Casimir bounds for V₅ as an edge-capped square

Sites 1, 2, 5 are V³⁺ (s = 1); sites 3, 4 are V⁴⁺ (s = 1/2). H = Σ J Sᵢ·Sⱼ over 6 bonds (model values, cm⁻¹):
J = 60 on 1–4, 2–3
J = 20 on 1–2, 1–5, 2–5, 3–4
Bound E₀, the lowest of its 108 energies, by splitting H into solvable pieces.

Bounds are rounded outwards (lower ones down, upper ones up). Gaps, the slack and its shares come from the printed numbers.

If H is a sum of pieces, E₀ is at least the sum of their lowest eigenvalues. S(A) sums the spins on the sites A, so S(A)² = Σ s(s+1) + 2Σ Sᵢ·Sⱼ. Two such spins of sizes a and b, coupled to c (written a ⊗ b → c), have S(A)·S(B) = [c(c+1) − a(a+1) − b(b+1)]/2. Images are under (1 2)(3 4).

Minimizing each bond, E₀ ≥ −3×20×1×(1 + 1) − 2×60×(1/2)×(1 + 1) − 20×(1/2)×(1/2 + 1) = −255. That would need S₁·S(2,4,5) = −2×2 − 1 = −5, below its minimum −3.5.

A star is a site with some of its neighbours. A linear program shares the couplings among stars:
  10 S₁·S(2,4,5) ≥ −10×1×(5/2 + 1) = −35; likewise S₂·S(1,3,5)
  10 S₁·S(4,5) ≥ −10×1×(3/2 + 1) = −25; likewise S₂·S(3,5)
  10 S₃·S(2,4) ≥ −10×(1/2)×(3/2 + 1) = −12.5; likewise S₄·S(1,3)
  30 S₁·S₄ ≥ −30×(1/2)×(1 + 1) = −30; likewise S₂·S₃
Pairs in several pieces get their full J: 2×10 = 20 on 1–2, 1–5, 3–4; 30 + 3×10 = 60 on 1–4 (and pairs equivalent by symmetry). So E₀ ≥ −2×35 − 2×25 − 2×12.5 − 2×30 = −205. No weights do better: ⟨Sᵢ·Sⱼ⟩ = −1 on 1–2, 1–4, 2–3; −1.5 on 1–5, 2–5; −0.25 on 3–4 obeys all such inequalities at this energy. But it makes S(1,2,5)² = 6 + 2×(−1 − 2×1.5) = −2, below its minimum 0.

Adding triangles:
  10 S(1,2,5)² ≥ 0
  10 S₃·S(2,4) ≥ −10×(1/2)×(3/2 + 1) = −12.5; likewise S₄·S(1,3)
  50 S₁·S₄ ≥ −50×(1/2)×(1 + 1) = −50; likewise S₂·S₃
Pairs in several pieces get their full J: 50 + 10 = 60 on 1–4; 2×10 = 20 on 3–4 (and pairs equivalent by symmetry). Subtract the squares' s(s+1) terms, 30×2 = 60. So E₀ ≥ −2×12.5 − 2×50 − 60 = −185. Bicliques such as S(1,3)·S(2,4) gain nothing.

S(A)², S(B)² and S(A)·S(B) commute, so mixed pieces are solvable too, bonded or not:
  10 S₁·S(2,4,5) + 4 S(2,4,5)² is least at 1 ⊗ 3/2 → 1/2: 10×(−2.5) + 4×3.75 = −10 [2 images]
  −8 S₃·S(1,5) + S(1,5)² is least at 1/2 ⊗ 2 → 5/2: −8×1 + 6 = −2 [2 images]
  10 S₃·S(2,4) ≥ −10×(1/2)×(3/2 + 1) = −12.5; likewise S₄·S(1,3)
  40 S₁·S₄ ≥ −40×(1/2)×(1 + 1) = −40; likewise S₂·S₃
Pairs in several pieces get their full J: 2×10 = 20 on 1–2, 3–4; 8 − 8 = 0 on 1–3, 3–5; 40 + 2×10 = 60 on 1–4; 10 + 8 + 2 = 20 on 1–5 (and pairs equivalent by symmetry). Subtract the squares' s(s+1) terms, 20×2 + 8×0.75 = 46. So E₀ ≥ −2×10 − 2×2 − 2×12.5 − 2×40 − 46 = −175.

Any state's mean energy bounds E₀ from above. A collinear state with 2, 4 down frustrates 1–5 and gives −2×30 − 2×20 − 5 + 20 = −85. In a coupled state Sᵢ acts as gᵢS(A) (projection theorem), with g = 1 at first. Joining A to B adds the energy K times the product S(A)·S(B), where K = Σ J gᵢgⱼ over the bonds between them:
  S₁ with S₄, 1 ⊗ 1/2 → 1/2: product (0.75 − 2 − 0.75)/2 = −1, K = 60, energy −60; g scales by (2 − 1)/0.75 = 4/3 and −1/3.
  S₂ with S₃, 1 ⊗ 1/2 → 1/2: product (0.75 − 2 − 0.75)/2 = −1, K = 60, energy −60; g scales by (2 − 1)/0.75 = 4/3 and −1/3.
  S(1,4) with S(2,3), 1/2 ⊗ 1/2 → 1: product (2 − 0.75 − 0.75)/2 = 0.25, K = 20×(4/3)×(4/3) + 20×(−1/3)×(−1/3) = 340/9, energy 85/9; g scales by 1/2 and 1/2.
  S(1,2,3,4) with S₅, 1 ⊗ 1 → 0: product (0 − 2 − 2)/2 = −2, K = 2×20×(2/3) = 80/3, energy −160/3.
So E₀ ≤ −2×60 + 85/9 − 160/3 = −1475/9, with S = 0.

method | certified E₀ | relative gap to −166.16
6 bonds | ≥ −255.00 | 53%
+ 11 stars | ≥ −205.00 | 23%
+ 1 triangle | ≥ −185.00 | 11%
+ 1 biclique | ≥ −185.00 | 11%
8 pieces as above | ≥ −175.00 | 5.3%
SDP, ⟨O†O⟩ ≥ 0 for O linear in the spins (6 moments, <0.1 s) | ≥ −217.66 | 31%
SDP, O quadratic (27 moments, <0.1 s) | ≥ −166.34 | 0.11%
collinear | ≤ −85.00 | 49%
coupled | ≤ −163.88 | 1.4%
diagonalization (blocks ≤ 9, <0.1 s) | −166.17 to −166.16 | 0

Uncertified ⟨Sᵢ·Sⱼ⟩, averaged over images, in the ground state (coupled state in brackets): 0.169 (0.444) on 1–2, −0.979 (−1.000) on 1–4, −1.256 (−1.333) on 1–5, −0.094 (0.028) on 3–4. The last split's slack, −166.16 + 175 = 8.84, divides among its pieces by how far their means in that state (from unrounded correlations) exceed their minima:
piece | mean | minimum | share with images
10 S₃·S(2,4) | −10.72 | −12.5 | 40%
−8 S₃·S(1,5) + S(1,5)² | −1.09 | −2 | 21%
10 S₁·S(2,4,5) + 4 S(2,4,5)² | −9.13 | −10 | 20%
40 S₁·S₄ | −39.14 | −40 | 19%

Diagonalization finds S = 0 for the ground state. It puts other total spins, led by 1, above −153.55, so at least 12.61 cm⁻¹ higher.